Size consistency of a 2-RDM bound: 5 electrons in 4 orbitals of the methylthiyl radical with its C–S bond stretched to 3.10 Å, far from a copy

A. The methylthiyl radical (CH₃S, SMILES C[S]), with its C–S bond stretched from 1.79 to 3.10 Å. We keep 5 electrons in 4 localized ROHF/6-31G* orbitals of the doublet, and freeze the other 20. Filled in the mean field: 1 = s(S), 2 = σ(C–S). Half filled: 3 = p(S). Empty: 4 = σ*(C–S).

B is a copy of A, with orbitals 5, 6, 7 and 8.

H = Σ h_pq E_pq + ½ Σ (pq|rs)(E_pq E_rs − δ_qr E_ps), where E_pq = a_p†a_q + b_p†b_q, and a and b annihilate up and down electrons. Our bounds are for this finite model, defined by these rounded integrals, with h_pq = h_qp, (pq|rs) = (qp|rs) = (rs|pq) and all others zero. All energies are in millihartree.
h11 = −2427, h22 = −1670, h33 = −1907, h44 = −1351, h55 = −2427, h66 = −1670, h77 = −1907, h88 = −1351, h12 = −80, h14 = 38, h24 = 341, h56 = −80, h58 = 38, h68 = 341
(11|11) = 526, (11|22) = 354, (11|33) = 476, (11|44) = 285, (22|22) = 361, (22|33) = 329, (22|44) = 352, (33|33) = 476, (33|44) = 267, (44|44) = 434, (55|55) = 526, (55|66) = 354, (55|77) = 476, (55|88) = 285, (66|66) = 361, (66|77) = 329, (66|88) = 352, (77|77) = 476, (77|88) = 267, (88|88) = 434
(12|12) = 57, (13|13) = 104, (14|14) = 38, (23|23) = 16, (24|24) = 137, (34|34) = 10, (56|56) = 57, (57|57) = 104, (58|58) = 38, (67|67) = 16, (68|68) = 137, (78|78) = 10
(11|12) = −13, (11|14) = 10, (11|24) = −133, (22|12) = 27, (22|14) = −21, (22|24) = −17, (33|12) = 4, (33|14) = −4, (33|24) = −110, (44|12) = 18, (44|14) = −19, (44|24) = 80, (55|56) = −13, (55|58) = 10, (55|68) = −133, (66|56) = 27, (66|58) = −21, (66|68) = −17, (77|56) = 4, (77|58) = −4, (77|68) = −110, (88|56) = 18, (88|58) = −19, (88|68) = 80
(12|14) = −46, (12|24) = 4, (13|23) = 6, (13|34) = −5, (14|24) = −6, (23|34) = −13, (56|58) = −46, (56|68) = 4, (57|67) = 6, (57|78) = −5, (58|68) = −6, (67|78) = −13

A and B are so far apart that they don't interact, but we treat them as one system, with one electron added, so N = 11. Does the error of a lower bound add over the two, and how cheaply can we bound the energy E of the lowest doublet to within 1, using no density matrix that covers a whole molecule? The variational 2-RDM (two-electron reduced density matrix) lower bound, or bootstrap, is a semidefinite program. Its unknowns are the one- and two-body moments (expectation values), and it minimizes ⟨H⟩ under conditions that the true state meets. The moments that it finds, the minimizer, need not be those of any state. They can be taken real, and averaged over spin rotations, the changes of orbitals' signs that leave H unchanged and a common phase of A's orbitals. For an open shell, averaging over rotations makes the program smaller but the bound weaker. We start with the sum rules ⟨N⟩ = 11, ⟨E_pq N⟩ = 11⟨E_pq⟩ and ⟨S²⟩ = ¾, and with ⟨O†O⟩ ≥ 0 for every O that removes two electrons (the P condition), adds two (Q) or moves one (G). At each step we try further conditions, going on to larger ones, up to a limit, if none gains much. We shortlist them by their results, and from that list keep the cheapest that meets the target, or else the cheapest that gains at least nine tenths as much as the best.

For orbital 1, say, α1 = a1†a1, β1 = b1†b1, α1′ = 1 − α1, n1 = E11, m1 = 2 − n1, q1 = n1 − 1, S1 is its spin, and z1, s1 and d1 project on zero, single and double occupation. A configuration lists the number of electrons in each orbital. The upper bound comes from a trial state, here an equal mixture of the two degenerate lowest doublet eigenvectors, at −12964.81. Its main configurations, with their weights rounded down, are 22202210 28.8%, 22102220 28.8%, 21212210 5.7%, 22102121 5.7%, 20122220 4.7%, 22202012 4.7%. Numbers are computed in floating point unless they are called proved. Proved bounds are rounded outwards. Unproved energies and gains can be off by 1 in their last digit, as we round them so that they add up. Working uses the printed numbers, an expectation value given without working uses the unrounded moments, and a 0 may be a small number rounded.

The best way to share the electrons is A with 5 electrons and spin ½, at −6483.036, and B with 6 electrons and spin 0, at −6481.778, or the reverse. On each alone, P, Q and G leave gaps of 2.74 and 0.00, which add up to 2.74. H has no terms that link A and B, so equally good minimizers can differ in the moments that do, and a difference or violation there may cost no energy.

Step 1. P, Q and G give −13042.85, which leaves a gap of 78.04. We show a few of the moments, rounded, in units of 10⁻³. We mostly pick ones that differ a lot from the trial state's, or that a test below depends on.
moment | meaning | trial state | minimizer
s3 | p(S) of A singly occupied | 500 | 616
s7 | p(S) of B singly occupied | 500 | 616
q3n4 | excess electrons in p(S) of A times electrons in σ*(C–S) of A | 183 | 76
q7n8 | excess electrons in p(S) of B times electrons in σ*(C–S) of B | 183 | 76
S3·S4 | spin correlation of p(S) of A and σ*(C–S) of A | −34 | 44
S3·S7 | spin correlation of p(S) of A and p(S) of B | 0 | −105
E42 | an electron from σ(C–S) of A to σ*(C–S) of A | 202 | 137
Against the trial state, the minimizer changes the terms of H that move no electrons by −60.0. Among the others, it saves most on moving an electron from σ(C–S) of A to σ*(C–S) of A (−12.4), then an electron from σ(C–S) of B to σ*(C–S) of B (−12.4).

From the trial state to the minimizer, A's mean number of electrons goes 5.5000 → 5.5000, its variance 0.2500 → 0.0099 and its squared spin 0.3750 → 0.5688. A's energy changes by −39.02, and B's by −39.02.

At each step we separately build a bound on each molecule's own energy, and may reserve a numbered test for one of them, even if other kinds of test promise more. To find the other numbered tests, we scan thousands of simple inequalities at the minimizer, and pick a few that it breaks, favouring short ones with a large estimated gain.

(1) X = q3 + n4 − m1 − m2, the electrons in molecule A less 5, takes integer values, so X² ≥ X.
⟨X⟩ = ⟨q3 + n4 − m1 − m2⟩ = 382 + 482 − 5 − 359 = 500
⟨X²⟩ = ⟨1 + m1 + m2 + n4 + 2 z1 + 2 z2 − s3 + 2 d4 + 2 m1m2 − 2 m1q3 − 2 m1n4 − 2 m2q3 − 2 m2n4 + 2 q3n4⟩ = 1000 + 5 + 359 + 482 + 2(1) + 2(152) − 616 + 2(143) + 2(3) − 2(4) − 2(8) − 2(218) − 2(630) + 2(76) = 260
⟨½X(X − 1)⟩ = ½(260) − ½(500) = −120, which is impossible. The trial state gives 0.

(2) An odd number of electrons in σ(C–S) of B and σ*(C–S) of B leaves a net spin. With Y = m6 − 2 q7 − n8 + 1 and T = S6 + S8, Y + 2Tz is odd, so its square is at least 1, and averaging over rotations gives 3Y² + 4T² ≥ 3.
⟨Y²⟩ = ⟨5 + 3 m6 − 4 q7 − n8 + 2 z6 − 4 s7 + 2 d8 − 4 m6q7 − 2 m6n8 + 4 q7n8⟩ = 5000 + 3(359) − 4(382) − 482 + 2(152) − 4(616) + 2(143) − 4(218) − 2(630) + 4(76) = 365
⟨T²⟩ = ⟨¾ s6 + ¾ s8 + 2 S6·S8⟩ = ¾(56) + ¾(196) + 2(−67) = 55
⟨3Y² + 4T² − 3⟩ = 3(365) + 4(55) − 3000 = −1685, which is impossible. The trial state gives 297. Mixing in 1685/1982 ≈ 85% of the trial state would repair it, so alone it can close at most that much of the gap.

(3) Let F be the part of H on molecule B.
Diagonalizing it for each number of electrons and spin that can occur there, and rounding down to eighths, shows that F is at least: (0, 0) 0, (1, ½) −2441.125, (2, 0) −4379.625, (2, 1) −3976.5, (3, ½) −5430, (3, 3/2) −5105.5, (4, 0) −6077.125, (4, 1) −6110.625, (4, 2) −5654, (5, ½) −6483.125, (5, 3/2) −6444.25, (6, 0) −6481.875, (6, 1) −6441.375, (7, ½) −6094.875, (8, 0) −5385.
With X = n5 + n6 + n7 + n8 − 6, it follows that F ≥ L = −6482.125 + X. This is a subsystem constraint.
As plain numbers, the minimizer has ⟨F⟩ = −6521.43 and ⟨X⟩ = −0.5, so ⟨F − L⟩ = −6521.43 + 6482.125 − 1(−0.5) = −38.805, which is impossible. The trial state gives 0.22.

Erdahl's T1 condition is ⟨O†O + OO†⟩ ≥ 0 for any sum O of products of three annihilators. The three-body terms cancel. T2 is like T1, but for products of a creator followed by two annihilators. Braces limit O to some orbitals. Three sets in braces give the orbitals for each of O's three factors. Doublet or quartet limits O to that spin. We can ask that a few orbitals have a positive reduced density matrix, with only the electron numbers and spins that the other orbitals can complete. Its higher moments are new unknowns, shared with any other condition on those orbitals. A triangle inequality says that the probabilities of an occupation pattern on three spin orbitals and of its opposite have a nonnegative sum.
A condition's cost is its number of Lagrange multipliers: one for an equation or inequality, and r(r + 1)/2 for each spin block with r rows, which makes 6304 for P, Q and G. Its least eigenvalue is that of its matrix at the current minimizer, in the moments' units, with a row for each distinct product of operators. Its gain is the rise in the bound when we add it and solve again. A density matrix has a row for each allowed state. Higher moments are chosen to make the least eigenvalue as large as possible, even where kept conditions share them.
We usually include T1 or T2 on one whole molecule, drawn at random. To search for good orbitals for another condition, we estimate the gains of many choices, solve with up to three of the most promising, and list the best. Other candidates may just take the orbitals of a numbered test. In all we solve with 15 conditions, and list 10.
condition | cost | least eigenvalue | gain
(2) alone | 1 | – | 7.50
(3) alone | 1 | – | 38.63
(1) alone | 1 | – | 60.81
T1 on {4}{2,4}{2,3,6,8} | 72 | −71 | 1.18
T1 on {1,2,3,4} | 220 | −78 | 1.54
quartet T2 on {1,2,3,4} | 300 | −47 | 1.25
density matrix of {2,3,4,7} | 847 | −2.0 | 42.35
T1 on {1,2,3,4,8} | 875 | −78 | 1.54
T2 on {2,4,6,7,8}†{2,6}{4,8} | 1030 | −37 | 1.63
all triangle inequalities | 1120 | −37 | 0.89
We keep (1) alone, and the gap falls to 17.23.

Step 2.
moment | meaning | trial state | minimizer
m2n4 | holes in σ(C–S) of A times electrons in σ*(C–S) of A | 592 | 668
q7n8 | excess electrons in p(S) of B times electrons in σ*(C–S) of B | 183 | 74
S3·S4 | spin correlation of p(S) of A and σ*(C–S) of A | −34 | 15
E42 | an electron from σ(C–S) of A to σ*(C–S) of A | 202 | 213
E86q7 | an electron from σ(C–S) of B to σ*(C–S) of B, times excess electrons in p(S) of B | 144 | 240

A's mean number of electrons goes 5.5000 → 5.5000, its variance 0.2500 → 0.2500 and its squared spin 0.3750 → 0.4634. A's energy changes by −8.616, and B's by −8.616.

(4) This tests the amplitude for moving an electron from σ(C–S) of B to σ*(C–S) of B with the T1 operators u = a6b7a8, v = a7a8b8 and w = a6b6a7, writing (u,v) for ⟨u†v + vu†⟩.
(u,u) = ⟨α6β7α8 + α6′β7′α8′⟩ = ⟨¼ m6 + ¼ n8 − ¼ m6q7 − ¼ m6n8 + ¼ q7n8 − ⅓ S6·S7 + ⅓ S6·S8 − ⅓ S7·S8⟩ = ¼(398) + ¼(406) − ¼(73) − ¼(668) + ¼(74) − ⅓(24) + ⅓(−93) − ⅓(15) = −9.75, which is already impossible
(v,v) = ⟨α7α8β8 + α7′α8′β8′⟩ = ⟨½ − ½ q7 − ½ n8 + d8 + ½ q7n8⟩ = 500 − ½(496) − ½(406) + 131 + ½(74) = 217
(w,w) = ⟨α6β6α7 + α6′β6′α7′⟩ = ⟨½ − ½ m6 + ½ q7 + z6 − ½ m6q7⟩ = 500 − ½(398) + ½(496) + 138 − ½(73) = 650.5
(u,v) = ⟨−a7†b8†b7a6⟩ = ⟨−⅙ E86 − ⅙ E86q7 − ⅓ E76E87⟩ = −⅙(213) − ⅙(240) − ⅓(−52) ≈ −58
(u,w) = ⟨a8†b7†b6a7⟩ = ⟨⅙ E86 + ⅙ E86q7 + ⅓ E76E87⟩ = ⅙(213) + ⅙(240) + ⅓(−52) ≈ 58
(v,w) = ⟨a8†b8†b6a6⟩ = ⟨½ E86²⟩ = ½(−606) = −303
For O = 12u + 4v + w, (O,O) = 144(−9.75) + 16(217) + 650.5 + 96(−58) + 24(58) + 8(−303) = −3881.5, which is impossible. The trial state gives 1464.

(5) An odd number of electrons in s(S) of A and σ(C–S) of A leaves a net spin. With Y = m1 + m2 − 2 n4 + 1 and T = S1 + S2, Y + 2Tz is odd, so 3Y² + 4T² ≥ 3.
⟨Y²⟩ = ⟨1 + 3 m1 + 3 m2 + 2 z1 + 2 z2 + 8 d4 + 2 m1m2 − 4 m1n4 − 4 m2n4⟩ = 1000 + 3(4) + 3(398) + 2(1) + 2(138) + 8(131) + 2(2) − 4(7) − 4(668) = 836
⟨T²⟩ = ⟨¾ s1 + ¾ s2 + 2 S1·S2⟩ = ¾(3) + ¾(122) + 2(−1) ≈ 92
⟨3Y² + 4T² − 3⟩ = 3(836) + 4(92) − 3000 = −124, which is impossible. The trial state gives 4.4.

(6) Let F be the part of H on molecule B.
Diagonalizing it for each number of electrons and spin that can occur there shows that F is at least: (0, 0) 0, (1, ½) −2441.125, (2, 0) −4379.625, (2, 1) −3976.5, (3, ½) −5430, (3, 3/2) −5105.5, (4, 0) −6077.125, (4, 1) −6110.625, (4, 2) −5654, (5, ½) −6483.125, (5, 3/2) −6444.25, (6, 0) −6481.875, (6, 1) −6441.375, (7, ½) −6094.875, (8, 0) −5385.
With X = n5 + n6 + n7 + n8 − 5 and T = S5 + S6 + S7 + S8, it follows that F ≥ L = −6494.625 − 168 X + 179 X² + 13 T².
As plain numbers, the minimizer has ⟨F⟩ = −6491.02, ⟨X⟩ = 0.5, ⟨X²⟩ = 0.5 and ⟨T²⟩ = 0.4634, so ⟨F − L⟩ = −6491.02 + 6494.625 + 168(0.5) − 179(0.5) − 13(0.4634) ≈ −7.92, which is impossible. The trial state gives 1.84. So alone it can close at most 7.92/9.76 ≈ 81% of the gap.

T2′ extends T2 by letting each of its two squares add its own single annihilators, on any of the same orbitals, to O.
We solve with 13 conditions, and list 9.
condition | cost | least eigenvalue | gain
(6) alone | 1 | – | 3.70
T1 on {7}{6,8}{6,8} | 11 | −49 | 1.06
density matrix of {1,2,4} | 104 | −0.37 | 0.32
T1 on {5,6,7,8} | 220 | −50 | 1.73
T2′ on {6,7}†{6,8}{6,7,8} | 274 | −52 | 2.02
T2 on {6,7,8}†{6,8}{6,7,8} | 345 | −61 | 1.85
density matrix of {2,3,4,7} | 847 | −1.7 | 8.00
T1 on {4,8}{2,3,7}{2,3,4,6,8} | 940 | −47 | 2.34
quartet T2 on {1,5,6,7,8} | 1275 | −20 | 0.96
We keep the density matrix of {2,3,4,7}, and the gap falls to 9.23.

Step 3. The unit is now 10⁻⁴.
moment | meaning | trial state | minimizer
m6q7 | holes in σ(C–S) of B times excess electrons in p(S) of B | 1813 | 575
S3·S8 | spin correlation of p(S) of A and σ*(C–S) of B | 0 | −269
S6·S8 | spin correlation of σ(C–S) of B and σ*(C–S) of B | −563 | −987
S7·S8 | spin correlation of p(S) of B and σ*(C–S) of B | −345 | 41
E86 | an electron from σ(C–S) of B to σ*(C–S) of B | 2022 | 2235

A's mean number of electrons goes 5.5000 → 5.4840, its variance 0.2500 → 0.2497 and its squared spin 0.3750 → 0.3912. A's energy changes by −0.56, and B's by −8.67.

(7) W = 5 S6·S8 − 3 S6·S7 vanishes unless σ(C–S) of B has an unpaired electron. If only orbital 8 has one too, W ≥ −15/4, and if only 7 has, W ≥ −¾. If both have, W is ½ in the quartet and −4 or 3 in the doublets. So W ≥ −4 s6.
⟨4 s6 + 5 S6·S8 − 3 S6·S7⟩ = 4(1285) + 5(−987) − 3(267) = −596, which is impossible. The trial state gives 2011.

(8) This tests the amplitude for moving an electron from σ(C–S) of B to σ*(C–S) of B with the T2 operators u = E76a6, v = E76a8 and w = E78a6.
(u,u) = ⟨½ − ½ m6 − ½ q7 + z6 + ½ m6q7⟩ = 2063
(v,v) = ⟨½ m6 + ½ n8 + ½ m6q7 − ½ m6n8 − ½ q7n8 − 2 S6·S7⟩ = 173
(w,w) = ⟨½ m6 + ½ n8 + ½ m6q7 − ½ m6n8 − ½ q7n8 − 2 S7·S8⟩ = 625
(u,v) = ⟨−½ E86m6 − ½ E86q7 − ½ E76E87⟩ = −51
(u,w) = ⟨½ E86 − ½ E86m6 + ½ E76E87⟩ = 1677
(v,w) = ⟨−¼ m6 − ¼ n8 − ¼ m6q7 + ¼ m6n8 + ¼ q7n8 + S6·S7 − S6·S8 + S7·S8⟩ = 941
For O = u + v − w, (O,O) = 2063 + 173 + 625 + 2(−51) − 2(1677) − 2(941) = −2477, which is impossible. The trial state gives 924.

The Brillouin conditions are ⟨[H, E_pq]⟩ = 0, which holds in any eigenstate.
We solve with 14 conditions, and list 10.
condition | cost | least eigenvalue | gain
(6) alone | 1 | – | 3.86
T2 on {7}†{6}{6,8} | 7 | −413 | 0.90
Brillouin conditions | 28 | – | 0.04
density matrix of {6,7,8} | 104 | −52 | 8.14
T1 on {6,7}{6,8}{5,7,8} | 130 | −448 | 1.73
(7) for every choice of orbitals | 336 | – | 0.13
T2 on {6,7,8}†{6,8}{6,7,8} | 345 | −536 | 1.98
T1 on {2,5,6,7,8} | 875 | −448 | 1.88
quartet T2 on {3,5,6,7,8} | 1275 | −215 | 1.04
T2 on {5,6,7,8} | 2380 | −648 | 2.73
We keep the density matrix of {6,7,8}, and the gap falls to 1.09.

Step 4.
moment | meaning | trial state | minimizer
m2m6 | holes in σ(C–S) of A times holes in σ(C–S) of B | 1264 | 2243
m2n8 | holes in σ(C–S) of A times electrons in σ*(C–S) of B | 1280 | 2308
n4m6 | electrons in σ*(C–S) of A times holes in σ(C–S) of B | 1280 | 2382
n4n8 | electrons in σ*(C–S) of A times electrons in σ*(C–S) of B | 1296 | 2455
S3·S8 | spin correlation of p(S) of A and σ*(C–S) of B | 0 | −39
Against the trial state, the minimizer changes the terms of H that move no electrons by +2.18. Among the others, it saves most on moving an electron from σ(C–S) of A to σ*(C–S) of A (−0.67), then an electron from σ(C–S) of B to σ*(C–S) of B (−0.67), then an electron from s(S) of A to σ(C–S) of A (−0.55).

A's mean number of electrons goes 5.5000 → 5.5000, its variance 0.2500 → 0.2500 and its squared spin 0.3750 → 0.3790. A's energy changes by −0.545, and B's by −0.545.

We solve with 12 conditions, and list 7.
condition | cost | least eigenvalue | gain
(6) alone | 1 | – | 0.00
T1 on {1,2,4} | 37 | −5.3 | 0.04
density matrix of {1,2,4} | 104 | −0.82 | 0.32
T2′ on {5,6,8}†{5}{5,6,8} | 252 | −2.2 | 0.04
T2 on {1,2,4}†{1,2,3}{1,3,4} | 1074 | −3.4 | 0.06
quartet T2 on {1,5,6,7,8} | 1275 | −3.4 | 0.03
T2 on {1,2,3,4} | 2380 | −7.3 | 0.13
The last addition has cut the gain of (6) from 3.86 to 0.00. We keep the density matrix of {1,2,4}, and the gap falls to 0.77.

In place of our additions, the density matrices of {1,2,3,4} and {5,6,7,8} would treat each molecule exactly, cost 1694 and leave 0.00. Since H conserves A's number of electrons, we could also fix it with further sum rules, and take the least of the bounds for all possible numbers. For those nearest the trial state's, P, Q and G alone then give −12205.98 for 4, −12967.59 for 5, −12967.59 for 6 and −12205.98 for 7.

Our four additions cost 1056, and meet the target. Leaving out each addition in turn would lose 7.27, 8.13, 8.12 and 0.32. For comparison, P, Q and G would leave 75.02 with all of T1 at a cost of 15792, or 73.37 with all of T2′ at a cost of 164856.

For the member of the multiplet with Sz = S, which S₊ annihilates, instead of the average over rotations, P, Q and G alone would cost 18200 and leave an energy gap of 75.74.

For the conditions that we kept, the Lagrange multipliers write H as a constant plus terms with nonnegative expectation values (a sum-of-squares certificate, too long to print). Rounding them and the trial state, checking in exact arithmetic and rounding the result outwards proves −12965.59 ≤ E ≤ −12964.81.
Evaluating the certificate in the trial state shows where the remaining gap is, rounded so as to add up: 0.06 in P, 0.07 in Q, 0.27 in G, 0.10 in the density matrix of {2,3,4,7}, 0.25 in the density matrix of {6,7,8} and 0.02 in the density matrix of {1,2,4}. The other condition has under 0.01.